A one-dimensional cluster A₂B₂ with contact forces

The real line holds two bosons A of mass 1 and two bosons B of mass 9. H = Σpᵢ²/2mᵢ + Σgᵢⱼδ(xᵢ − xⱼ) over six pairs (ħ = 1), where g(AA) = 1, g(AB) = −2 and g(BB) = 0. Is A₂B₂ stable, and where is the bottom E of its spectrum?

Decimal bounds, including those on the margin of stability, are rounded outwards (lower ones down, upper ones up). Percentages come from the printed bounds.

A pair of reduced mass μ has the cusp exp(−κ|x|), with κ = −μg: κ(AA) = −1 × 1/2 = −1/2, κ(AB) = 2 × 9/10 = 9/5 and κ(BB) = 0 × 9/2 = 0. So AB is bound at −½ × 9/5 × 2 = −9/5.

Hall–Post: the internal kinetic energy is the sum of the pairs' relative ones with weights (mᵢ + mⱼ)/20, and each weight divides that pair's energy. Dropping the AA repulsion leaves E ≥ −4 × (9/5)/(1/2) = −72/5 = −14.4000.

Barta: E is at least the least Hψ/ψ of any positive ψ. The product ψ of the six cusps cancels every δ, and decays in each gap at the rate a = Σκ of the pairs spanning it. With vᵢ = −∂ᵢ ln ψ/mᵢ, the four orderings up to reflection have
ordering | a | v | Hψ/ψ = −Σ½mv² | probability, rounded to sum to 1
AABB | 31/10, 36/5, 18/5 | −31/10, −41/10, 2/5, 2/5 | −961/200 − 1681/200 − 18/25 − 18/25 = −293/20 | 0.1763
ABAB | 31/10, 31/10, 18/5 | −31/10, 0, −1/2, 2/5 | −961/200 − 1/8 − 18/25 = −113/20 | 0.4096
ABBA | 31/10, 31/10, 31/10 | −31/10, 0, 0, 31/10 | −961/200 − 961/200 = −961/100 | 0.2378
BAAB | 18/5, 31/10, 18/5 | −2/5, 1/2, −1/2, 2/5 | −18/25 − 1/8 − 1/8 − 18/25 = −169/100 | 0.1763
The least value, in AABB, proves E ≥ −293/20 = −14.6500. The probabilities go as 1/Πa, halved for ABBA and BAAB with no separate mirror image, and averaging with their unrounded values gives E ≤ −7.4803.

The v need not be a gradient. Squaring ∂ᵢ + mᵢvᵢ proves E ≥ −max Σ½mv² whenever the separation speeds of two neighbours, before and after their exchange, add up to at least −2g: −2 for AA, 4 for AB and 0 for BB. The optimum rounds to this, with v reversed and negated in mirror images.
ordering | v | Σ½mv²
AABB | −2.32, −3.32, 0.31, 0.31 | 9.0673
ABAB | −3.02, −0.51, −0.14, 0.85 | 8.9917
ABBA | −3.01, 0, 0, 3.01 | 9.0601
BAAB | −0.99, 0.5, −0.5, 0.99 | 9.0709
In AABB, for instance, AA has 2 × (−1) = −2, AB has 3.63 + 0.37 = 4 with ABAB and BB has 2 × 0 = 0. Hence E ≥ −9.0709.

For an upper bound, let the rate in a gap depend freely on the two groups that it separates: a = 2.9 for A–AB₂, 5.4 for B–A₂B, 6.4 for A₂–B₂ and 5 for AB–AB.
ordering | probability | v | Σ½mv² | contacts Σga
AABB | 0.2621 | −2.9, −3.5, 1/9, 0.6 | 12.01 | 2.9 − 12.8 = −9.9
ABAB | 0.3355 | −2.9, −7/30, −0.4, 0.6 | 6.150 | −5.8 − 10 − 10.8 = −26.6
ABBA | 0.3123 | −2.9, −7/30, 7/30, 2.9 | 8.900 | −5.8 − 5.8 = −11.6
BAAB | 0.0901 | −0.6, 0.4, −0.4, 0.6 | 3.400 | −10.8 + 5 − 10.8 = −16.6
The unrounded entries give E ≤ −8.3411, and sums of 3, 8 and 24 such functions, with identical particles told apart and then symmetrized, give −8.4320, −8.5226 and −8.5440 (0.71 s).

Against E ≤ −8.5440, relative gaps are 69% for Hall–Post, 71% for Barta and 5.9% for the unrounded v, whose bound is −9.0451 (6 ms). Dropping the AA repulsion lowers that to −10.413. Uncertified, the optimum's multipliers (and the trial state) give probability 0.263 (0.329) to ABAB, 0.338 (0.309) to ABBA and 0.355 (0.291) to AABB, the trial state's three likeliest orderings, while ⟨δ⟩ is 1.20 (1.21) for AA, 2.41 (2.29) for AB and 2.01 (2.73) for BB.

The same bound on the fragments gives thresholds of at least −5.0144 for A + AB₂, −18/5 for AB + AB, at least −2.8959 for B + A₂B and 0 for A₂ + B₂. So A₂B₂ is stable, by at least 3.5296, or about 41% of |E|.